Casimir inequalities for a spin-1 Heisenberg strip with three sites, one triangle and one square per cell

Each cell n ∈ ℤ has spins aₙ, bₙ and cₙ of length 1 (ħ = 1), and

H = Σₙ [3 aₙ·bₙ + 2 (aₙ·cₙ + bₙ·cₙ + aₙ·aₙ₊₁ + bₙ·bₙ₊₁)].

Bound the ground-state energy per cell, e, in exact rationals by adding angular momenta.

Bounds and percentage ranges are rounded outwards (lower ends down, upper ends up), but a fraction's decimal after ≈ is rounded to the nearest. The gap and percentages come from the printed bounds.

Averaged over n, let x = ⟨aₙ·bₙ⟩, y = ⟨aₙ·cₙ + bₙ·cₙ⟩/2 and z = ⟨aₙ·aₙ₊₁ + bₙ·bₙ₊₁⟩/2, so that e = 3x + 4y + 4z. A block here is two groups of spins, with one coupling inside each and one between them. The pairs in a group of total length A add up to [A(A + 1) − Σs(s + 1)]/2, and groups of lengths A ≥ B have a scalar product in [−B(A + 1), AB]. A block's lowest level, averaged over its images under the lattice's symmetries, is a linear inequality on the means, and a linear program combines these.

Single bonds give x ≥ −2, y ≥ −2 and z ≥ −2, so e ≥ −6 − 8 − 8 = −22.

Blocks of three spins:
- With a₁ + b₁ of length 0, 1 or 2, c₁·(a₁ + b₁) + 2 a₁·b₁ is at least 0 − 4 = −4, −2 − 2 = −4 or −3 + 2 = −1, so x + y ≥ −2 (the last optimum had −4).
- (a₁ + b₁ + c₁)² ≥ 0 puts its three pairs' sum at or above (0 − 3×2)/2, so x + 2y ≥ −3 (was −6).
- a₂·(a₁ + a₃) ≥ −1×(2 + 1), so z ≥ −3/2 (was −2).
Then e = 2(x + y) + (x + 2y) + 4z ≥ −4 − 3 − 6 = −13. An optimal point is x = −1, y = −1, z = −3/2. Such blocks of four, five or six gain nothing in x, y and z alone.

Bring in the uncoupled p = ⟨aₙ·cₙ₊₁ + bₙ·cₙ₊₁ + cₙ·aₙ₊₁ + cₙ·bₙ₊₁⟩/4 and q = ⟨aₙ·bₙ₊₁ + bₙ·aₙ₊₁⟩/2, which must cancel in the end:
- With b₁ + c₁ + a₂ of length 0, 1, 2 or 3, 3 a₁·(b₁ + c₁ + a₂) + b₁·c₁ + b₁·a₂ + c₁·a₂ is at least 0 − 3 = −3, −6 − 2 = −8, −9 + 0 = −9 or −12 + 3 = −9, so 3x + 4y + 3z + p + q ≥ −9.
- a₂·(a₁ + b₂ + a₃) ≥ −1×(3 + 1), so x + 2z ≥ −4.
- With b₁ + c₁ of length 0, 1 or 2, −2 a₂·(b₁ + c₁) + b₁·c₁ is at least 0 − 2 = −2, −2 − 1 = −3 or −4 + 1 = −3, so y − 2p − 2q ≥ −3.
Then e = (8/9)(3x + 4y + 3z + p + q) + (1/3)(x + 2z) + (4/9)(y − 2p − 2q) + (2/3)z ≥ −8 − 4/3 − 4/3 − 1 = −35/3 ≈ −11.6667. An optimal point is x = −1, y = −2/3, z = −3/2, p = 1/6, q = 1.

Bring in the uncoupled r = ⟨aₙ·aₙ₊₂ + bₙ·bₙ₊₂⟩/2, which must cancel in the end:
- With a₁ + b₂ + c₂ + a₃ of length 0, 1, 2, 3 or 4, 4 a₂·(a₁ + b₂ + c₂ + a₃) + a₁·b₂ + a₁·c₂ + a₁·a₃ + b₂·c₂ + b₂·a₃ + c₂·a₃ is at least −4, −11, −13, −14 or −14, so 4x + 5y + 8z + 2p + 2q + r ≥ −14.
- a₁·a₃ ≤ 1×1, so r ≤ 1.
Then e = (x + y) + (1/2)(4x + 5y + 8z + 2p + 2q + r) + (1/2)(y − 2p − 2q) − (1/2)r ≥ −2 − 7 − 3/2 − 1/2 = −11. An optimal point is x = −1, y = −1, z = −1, p = 0, q = 1, r = 1.

All two-group blocks of up to six among seven consecutive spins (ordered a₁, b₁, c₁, a₂, …), with 10 unknowns, stay at −11. The uncoupled p, q and r were picked with hindsight, by trying subsets of the means in this program's certificate.

From above, take products of blocks in which two groups at full length are coupled to their least total spin. The projection theorem gives the moments, and a bond between blocks has their product. Periods of 1, 2 and 3 cells were searched.
- Single spins, repeated every two cells: point a₁, c₁, b₂, c₂ up and b₁, a₂ down. Then x = −1, y = (−2×1 + 2×1)/4 = 0 and z = −1, so e ≤ −7.
- Pairs: nothing lower was found.
- Up to five spins, repeated every two cells: couple a₁ + c₁ + b₂ (spin 3) with b₁ + a₂ (spin 2) to total spin 1, pointing up, so that, for example, ⟨a₁·b₁⟩ = −4/3, ⟨aᶻ₁⟩ = 2/3 and ⟨bᶻ₁⟩ = −1/2; point c₂ down. Then x = −4/3, y = (−4/3 − 2/3 + 1 + 1/2)/4 = −1/8 and z = (−2×4/3 − 2×1/3)/4 = −5/6, so e ≤ −47/6 ≈ −7.8333.

Numerically, locally translation-invariant density matrices on 7 spins certify e ≥ −10.642 (0.4 s for the best cluster tried), and a matrix-product state of bond dimension 32 certifies e ≤ −9.736 (1 s). The gap between the rational bounds −11 and −47/6 is 3.17, about 33% of |e| ≈ 9.736. By the numerical bounds, the rational lower bound's own error is 11 to 40% of that gap.

The matrix-product state has x = −1.060, y = −0.544, z = −1.095, p = 0.248, q = 0.702 and r = 0.695 (uncertified). Its excess over −11, which includes its own error, is the sum of each inequality's slack times its multiplier:

inequality | slack | multiplier | product
x + y ≥ −2 | 0.396 | 1 | 0.396
4x + 5y + 8z + 2p + 2q + r ≥ −14 | 0.875 | 1/2 | 0.438
y − 2p − 2q ≥ −3 | 0.556 | 1/2 | 0.278
r ≤ 1 | 0.305 | 1/2 | 0.153

These products, from the rounded means, add up to 1.265.

With coupling J on the y and z bonds, e = 3x + 2Jy + 2Jz. Keep to coupled pairs. Other blocks then matter too:
- With a₁ + b₁ of length 0, 1 or 2, 2 c₁·(a₁ + b₁) + a₁·b₁ is at least 0 − 2 = −2, −4 − 1 = −5 or −6 + 1 = −5, so x + 4y ≥ −5.
- a₂·(a₁ + c₂ + a₃) ≥ −1×(3 + 1), so y + 2z ≥ −4.

J | optimal x, y, z | e ≥
0 to 1 | −2, 0, −1 | −6 − 2J
1 to 12 | −1, −1, −3/2 | −3 − 5J